The spin of five strongly repelling electrons on a complete bipartite graph of 2 and 6 sites

The eight sites have one orbital each, and the 12 bonds are 2–3, 1–3, 1–4, 1–5, 1–6, 1–7, 1–8, 2–4, 2–5, 2–6, 2–7 and 2–8. The Hamiltonian is H = −t Σ hᵢⱼ + U Σ nᵢ↑nᵢ↓, where hᵢⱼ = Σσ (c†ᵢσ cⱼσ + h.c.) hops along a bond. Here t = 1, so energies are in units of t.

This finite Hubbard model holds five electrons, and E(S) is its lowest energy with total spin S. Which spin does the ground state have at large U, and from which U on can that be proved?

Each U that suffices for the proof is rounded up, as are bounds marked ≤. Ratios come from the printed numbers.

The one-electron levels are ±3.4641 and 0 (six times). The fully polarized state fills the lowest five, for an energy of −3.4641 at any U. Let T be the hopping, P project on states with no doubly occupied site, and Q = 1 − P. At U = ∞ only PTP is left.

S | multiplets in P | in Q | lowest of T | lowest of PTP
1/2 | 280 | 728 | −6.9282 | −4.7682
3/2 | 224 | 280 | −6.9282 | −4.6489
5/2 | 56 | 0 | −3.4641 | −3.4641

The doublet wins at U = ∞, and since that state feels no repulsion, its energy E* ≈ −4.7682 is an upper bound at every U. For another spin, let γ be the height of PTP above E*, and κ the depth of T below E*, so that Q(H − E*)Q ≥ U − κ. With B = QTP, the Schur complement shows that this spin lies above E* once U > κ + ‖B(PTP − E*)⁻¹B†‖, and more crudely once U > κ + ‖B‖²/γ. For S = 3/2 the crude value is about 2.1600 + 18.26/0.1193. Keeping all of QHQ gives the exact U at which the spin passes E*. Each value is rounded up and verified (0.1 s in all), and covers every larger U. S = 5/2 has no states in Q, and stays above E*.

S | κ | γ | ‖B‖² | U that suffices: crude | with the resolvent | with all of QHQ
3/2 | 2.1600 | 0.1193 | 18.26 | 156 | 69.1 | 63.8

So the ground state is a doublet for every U ≥ 63.8. The crude test asks for 2.4 times that, and the resolvent for 1.08 times. The doublet's own energy is lower at finite U, and an upper bound found at one U holds for all smaller U. Using it in place of E* extends the proof a step at a time.

from U | E(1/2) ≤ | first other spin to reach it | proved down to U
63.8 | −4.8952 | 3/2 | 29.9
29.9 | −5.0268 | 3/2 | 18.8
18.8 | −5.1586 | 3/2 | 13.4
13.4 | −5.2861 | 3/2 | 10.2
10.2 | −5.4089 | 3/2 | 8.09
8.09 | −5.5262 | 3/2 | 6.63
6.63 | −5.6345 | 3/2 | 5.58
5.58 | −5.7324 | 3/2 | 4.79

Together these prove S = 1/2 for all U ≥ 4.79, where we stop. Uncertified values of E(S) − E*, for the spins that depend on U, are:

U | S = 1/2 | S = 3/2
2 | −1.528 | −1.492
5 | −1.028 | −0.935
10 | −0.650 | −0.526
20 | −0.370 | −0.237
50 | −0.160 | −0.032
100 | −0.082 | 0.042
200 | −0.042 | 0.081

Other electron numbers N < 8 go the same way.

N | E* | other S | κ | γ | ‖B‖² | U with the resolvent | with all of QHQ
2 | −5.6569 (S = 0) | 1 | −2.1928 | 2.1928 | 0.00 | 0 | 0
3 | −5.3658 (S = 1/2) | 3/2 | −1.9017 | 1.9017 | 0.00 | 0 | 0
4 | −5.0990 (S = 0) | 1 | 1.8292 | 0.0622 | 19.54 | 133 | 127
4 | the same | 2 | −1.6349 | 1.6349 | 0.00 | 0 | 0
6 | −4.4721 (S = 0) | 1 | 2.4561 | 0.0943 | 25.80 | 92.1 | 87
6 | the same | 2 | 2.4561 | 0.3235 | 19.54 | 26.9 | 22.2
6 | the same | 3 | −1.0080 | 1.0080 | 0.00 | 0 | 0
7 | −3.4641 (S = 7/2) | 1/2 | 3.4641 | 0.4641 | 23.88 | 28.1 | 22.9
7 | the same | 3/2 | 3.4641 | 0.3018 | 26.85 | 31.3 | 26.3
7 | the same | 5/2 | 3.4641 | 0.1475 | 21.00 | 34.5 | 29.7